Saturation field of competing exchange on the triangular kagome lattice, J = (−1, 0.8)

Spins 1/2 sit on the infinite triangular kagome lattice (a kagome lattice with a small triangle set into each triangle). Its 2D cell has nine sites (A1 to A3, B1 to B6), and B5(0,−1) is B5 shifted by (0,−1) cells. Each cell's 18 bonds form two symmetry classes:
class 1, J₁ = −1: A1–B1, A1–B3, A1–B5(0,−1), A1–B6(0,−1), A2–B1, A2–B2, A2–B4, A2–B5, A3–B2, A3–B3, A3–B4(−1,0), A3–B6(−1,0) (making a connected net)
class 2, J₂ = 0.8: B1–B2, B1–B3, B2–B3, B4–B5, B4–B6, B5–B6 (making triangles)
H = Σ J Sᵢ·Sⱼ − h Σ Sᶻᵢ counts each bond once, with ħ = 1. Bound h*, the least h at which the fully polarized state is a ground state.

Bounds are rounded outwards (lower ones down, upper ones up). Gaps come from the printed bounds.

Let p₁, p₂ average the singlet projector Π = 1/4 − S·S by class, and n average ν = 1/2 − Sᶻ. A cell's energy exceeds the polarized state's by 12p₁ − 4.8 p₂ + 9hn. Since 0 ≤ Πᵢⱼ ≤ νᵢ + νⱼ, and the antiferromagnetic couplings sum to 0 at A1 and 1.6 at B1, h* ≤ 1.6.

Give a magnon, or one flipped spin, the amplitudes u = 2, 0, −2, 5, −5, 0, −5, 5, 0 on A1, A2, A3, B1, B2, B3, B4, B5, B6 in every cell. A bond's Π is then (Δu)²/2, and by class Σ(Δu)² is 4 × 2² + 4 × 3² + 4 × 5² = 152 and 4 × 5² + 2 × 10² = 300. So h* ≥ (−152 + 0.8 × 300)/(2 × 108) = 11/27 > 0.407.

A search for compact bound states of two, three or four magnons found none that beats one magnon.

Spread the coefficients of 12p₁ − 4.8 p₂ + 9hn over a cluster to make an operator W, perhaps with added terms whose weights cancel over equivalent places. If W ≥ 0, then summing its symmetry copies shows that no state lies below the polarized one, so h* ≤ h. Here is one of 12 clusters tried with tuned weights, the best trade-off of bound and simplicity in its size range:
I, B1 with two of its four neighbours and one further site: B1, B2, B3, A3
The table has the best h at which a search by Newton's method certified each, to 0.001, with the number of free weights in brackets.
cluster | sites | equal weights | tuned weights | added pair terms | added three-site terms | gap relative to 0.407 | seconds
I | 4 | 1.069 | 0.408 (2) | 0.408 (4) | 0.408 (5) | 0.25% | 0.3

At h = 0.41, number the sites of I from 1 to 4 and share out these weights evenly:
Π, class 1, total 12: 12 over 2–4, 3–4
Π, class 2, total −4.8: −1.54 over 1–2, 1–3; −3.26 over 2–3
ν, A sites, total 1.23: 1.23 over 4
ν, B sites, total 2.46: 1.16 over 1; 1.3 over 2, 3
With 1 to 4 flipped spins, W's lowest levels are 0.0046, 0.77, 1.6, 3.7. Interval Cholesky factorization proves W ≥ 0.0045 outside the polarized state, where it vanishes, so h* ≤ 0.41. The table's 0.408 comes from a separate certificate at that h, with the weights tuned to seven decimals.

The best upper bound is the table's entry for I with tuned weights, whose certificate isn't printed. So 0.407 ≤ h* ≤ 0.408. The two sides are only 0.001 apart.